Weighted clusters for the spin-1/2 Heisenberg model in a field on a modulated simple cubic lattice, J = (0.2, 0.5, 1), h = 1.5

Spins 1/2 sit on an infinite simple cubic lattice with a periodic pattern of couplings. Its 3D cell has four sites (A1, A2, B1, B2), and B2(1,−1,−1) is B2 shifted by (1,−1,−1) cells. Each cell's twelve bonds form three symmetry classes:
class 1, J₁ = 0.2: A1–B1, A1–B2(1,−1,−1), A2–B1, A2–B2 (making chains)
class 2, J₂ = 0.5: A1–B1(1,0,0), A1–B2(0,−1,−1), A2–B1(1,0,0), A2–B2(−1,0,0) (making chains)
class 3, J₃ = 1: A1–B1(1,−1,0), A1–B2(0,0,−1), A2–B1(0,1,0), A2–B2(0,−1,0) (making chains)
H = Σ J Sᵢ·Sⱼ − h Σ Sᶻᵢ counts each bond once, with h = 1.5 and ħ = 1. Bound the ground-state energy per site, e.

Bounds are rounded outwards (lower ones down, upper ones up), and a tiny safety margin can shift even round values. Unless stated otherwise, gaps and percentages come from the printed numbers.

Let c₁, c₂, c₃ be the means of ⟨S·S⟩ over each class and m(A), m(B) those of ⟨Sᶻ⟩ over each letter's sites. Then e = 0.2 c₁ + 0.5 c₂ + c₃ − 0.75 m(A) − 0.75 m(B). Let each bond take the field (15/34)|J| from an A site and (15/34)|J| from a B site. One bond splits by its total Sᶻ, with levels −0.15, 0.05, −13/340, 47/340 in class 1; −0.375, 0.125, −13/136, 47/136 in class 2; −0.75, 0.25, −13/68, 47/68 in class 3. Term by term, e ≥ −0.15 − 0.375 − 0.75 = −1.2750.

Any state bounds e from above. These repeat a unit along the given cell vectors, perhaps with commuting or disjoint gates on top, so that interval arithmetic can evaluate them on the infinite lattice.
optimized unit | repeated by | e ≤
four unentangled spins | (1,0,0) (0,1,0) (0,0,1) | −0.5904
four spins with 12 commuting gates exp(−iθSᶻSᶻ), one a bond, in local axes | (1,0,0) (0,1,0) (0,0,1) | −0.6605
one 16-site cluster | (2,−1,0) (1,1,−1) (0,2,0) | −0.6498
one 16-site cluster joined by four 4-site gates | (2,0,0) (1,−1,1) (1,−2,0) | −0.6649

For Anderson's cluster bound, spread one cell's total couplings, 0.8 for c₁, 2 for c₂, 4 for c₃, −3 for m(A) and −3 for m(B), over the matching terms in a cluster, to make an operator W. Averaged over its symmetry copies, ⟨W⟩ = 4e in the ground state, so e ≥ λ/4 for its lowest eigenvalue λ. The weights can be tuned, and other terms added with weights that cancel over equivalent places, since neither changes that average. These are six of 50 clusters tried with tuned weights, each the best trade-off of bound and simplicity in its size range, except V, picked as a weaker contrast:
I, B1 with four of its six neighbours and one further site: B1, A1(−1,0,0), A2(−1,0,0), B1(−1,0,0), A2(0,−1,0), A1(−1,1,0)
II, a class-1 bond with six of its ten neighbours: A1, B1, A1(−1,0,0), B2(0,−1,−1), A1(−1,1,0), B2(0,0,−1), A2(0,−1,0), B1(1,−1,0)
III, a class-1 bond with eight of its ten neighbours: A1, B1, A1(−1,0,0), B2(0,−1,−1), A1(−1,1,0), B2(0,0,−1), A2(0,−1,0), B1(1,−1,0), B1(1,0,0), A2(−1,0,0)
IV, a square with eight of its 16 neighbours: A1, B1, A2, B1(1,0,0), A1(0,1,0), A2(1,−1,0), B1(0,1,0), B1(1,−1,0), A2(0,−1,0), A1(−1,1,0), B2(0,−1,0), B2(0,0,−1)
V, B1 with its six neighbours and five further sites: B1, A1(−1,0,0), A2(−1,0,0), B1(−1,0,0), A1, A2, A2(0,−1,0), A1(−1,1,0), B1(0,−1,0), B1(−1,1,0), B1(0,1,0), B1(1,−1,0)
VI, a square with ten of its 16 neighbours: A1, B1, A1(−1,0,0), B2(0,−1,−1), A1(0,−1,0), A1(−1,1,0), B1(0,−1,0), B2(0,0,−1), A2(0,−1,0), A2(0,0,−1), B1(1,−1,0), B2(−1,0,−1), A2(−1,0,0), A2(1,−1,−1)

The table has certified lower bounds on e, with the number of free weights in brackets. The gap is from a row's best bound to the best trial state's energy, relative to that energy's magnitude, 0.6649.
cluster | sites | bonds by class | equal weights | tuned weights | added pair terms | added three-site terms | gap | seconds
I | 6 | 2+2+2 | −0.9649 | −0.8181 (2) | none free | none free | 23% | 0.3
II | 8 | 3+3+4 | −0.9019 | −0.7605 (13) | −0.7461 (31) | −0.7446 (57) | 12% | 1
III | 10 | 3+5+4 | −0.9753 | −0.7363 (17) | −0.7253 (53) | −0.7236 (143) | 8.8% | 16
IV | 12 | 6+6+8 | −0.7714 | −0.7334 (12) | −0.7286 (32) | −0.7279 (76) | 9.5% | 14
V | 12 | 6+4+6 | −0.8612 | −0.7462 (10) | −0.7407 (36) | −0.7388 (94) | 11% | 21
VI | 14 | 6+8+8 | −0.8254 | −0.7264 (13) | −0.7181 (43) | not run | 8.0% | 19
On VI, tuned weights close 62% of the gap from −0.8254 and added pair terms 5.2%. The 10 sites of III beat the 12 of V by 0.0152.

Number the sites of VI from 1 to 14. Each row's terms share its weight evenly.
for | terms | equal weight | mean in a ground state of that W | tuned weight
c₁ | 1–2, 3–4 | 4/15 | −0.134 | 0.82
c₁ | 5–7, 6–8 | 4/15 | −0.016 | 0
c₁ | 7–9, 8–10 | 4/15 | −0.020 | −0.02
c₂ | 1–4, 2–3 | 0.5 | −0.180 | 1.19
c₂ | 2–13, 4–14 | 0.5 | −0.105 | 0.44
c₂ | 5–11, 6–12 | 0.5 | −0.096 | 0.17
c₂ | 9–11, 10–12 | 0.5 | −0.079 | 0.2
c₃ | 1–8, 3–7 | 1 | −0.392 | 0.86
c₃ | 1–11, 3–12 | 1 | −0.485 | 0.99
c₃ | 2–6, 4–5 | 1 | −0.441 | 1.07
c₃ | 2–9, 4–10 | 1 | −0.433 | 1.08
m(A) | 1, 3 | −0.75 | −0.080 | −1.8
m(A) | 5, 6 | −0.75 | 0.245 | −0.53
m(A) | 9, 10 | −0.75 | 0.254 | −0.54
m(A) | 13, 14 | −0.75 | 0.482 | −0.13
m(B) | 2, 4 | −1 | −0.007 | −2.02
m(B) | 7, 8 | −1 | 0.347 | −0.37
m(B) | 11, 12 | −1 | 0.259 | −0.61
Equal weights let m(A) be −0.080 on site 1 but 0.482 on the equivalent site 13. Tuning gives these two terms the weights −0.90 and −0.065, and both means become 0.171 in a mixture of the tuned W's lowest states. For total Sᶻ = 0, 1, 2, 3, 4, W's lowest levels are −2.8067, −2.8734, −2.9059, −2.9041, −2.8070, and no other sector goes below the least of them. With these rounded weights, interval Cholesky factorization proves W ≥ −2.9059, so e ≥ −0.7265. The table's −0.7264 comes from a separate certificate, with the weights tuned to seven decimals.

That optimum still tells apart operators that the lattice makes equivalent. Added terms equalize the sets (a), (b) and (c) in turn, each the best of up to four tried, using three of the 30 further free weights.
set | added terms | mean just before its turn | weight
(a) | SˣSˣ + SʸSʸ on 2–5, 4–6 | −0.141 | 0.29
(a) | SˣSˣ + SʸSʸ on 7–13, 8–14 | −0.215 | −0.29
(b) | SˣSˣ + SʸSʸ on 1–14, 3–13 | 0.132 | −0.44
(b) | SˣSˣ + SʸSʸ on 5–9, 6–10 | 0.172 | 0.44
(c) | SˣSˣ + SʸSʸ on 2–10, 4–9 | −0.138 | 0.24
(c) | SˣSˣ + SʸSʸ on 11–14, 12–13 | −0.179 | −0.24
The 18 earlier weights are now 0.79, 0.01, 0, 1.13, 0.48, 0.19, 0.2, 0.82, 0.97, 1.11, 1.1, −1.82, −0.54, −0.52, −0.12, −2.18, −0.28, −0.54. With this rounding, W ≥ −2.8853, so e ≥ −0.7214, a gain of 0.0051. With unrounded weights, the three steps bring 44%, 32% and 24% of the gain. The table's −0.7181 comes from a separate certificate, with all 43 free weights tuned to seven decimals.

The best lower bound is the table's entry for VI with added pair terms, whose certificate isn't printed. So −0.7181 ≤ e ≤ −0.6649, which is 0.0745 to 0.1277 below the unentangled state's −0.5904. Diagonalizing 16 sites with periods (2,0,0) (1,0,−1) (1,−2,0) gives an uncertified −0.6899.
uncertified mean | optimum of cluster VI | best trial state | difference × coefficient in e
c₁ | −0.1571 | −0.1412 | 0.0032
c₂ | −0.1900 | −0.1837 | 0.0032
c₃ | −0.3379 | −0.2844 | 0.0535
m(A) | 0.1873 | 0.1737 | 0.0102
m(B) | 0.1510 | 0.1737 | −0.0170
The last column adds up to 0.0531, which differs from cluster VI's gap of 0.0532 owing to rounding.

Retuning cluster IV, without added terms, at other values of h gives these bounds, beside some of its uncertified means:
h | e ≥ | m(A) | m(B)
0 | −0.6270 | 0.00 | 0.00
0.5 | −0.6352 | 0.06 | 0.02
1 | −0.6706 | 0.10 | 0.08
2 | −0.8218 | 0.22 | 0.22
2.5 | −0.9469 | 0.29 | 0.28
3.5 | −1.3251 | 0.50 | 0.50
Used as a trial state at another h, the original ground state has energy e + (−0.5 m(A) − 0.5 m(B))(h − 1.5), which can't be below that row's bound. Since e ≤ −0.6649, h = 2.5 gives 0.5 m(A) + 0.5 m(B) ≤ (−0.9469 + 0.6649)/(−1) ≤ 0.282 and h = 0.5 gives 0.5 m(A) + 0.5 m(B) ≥ (−0.6352 + 0.6649)/1 ≥ 0.029.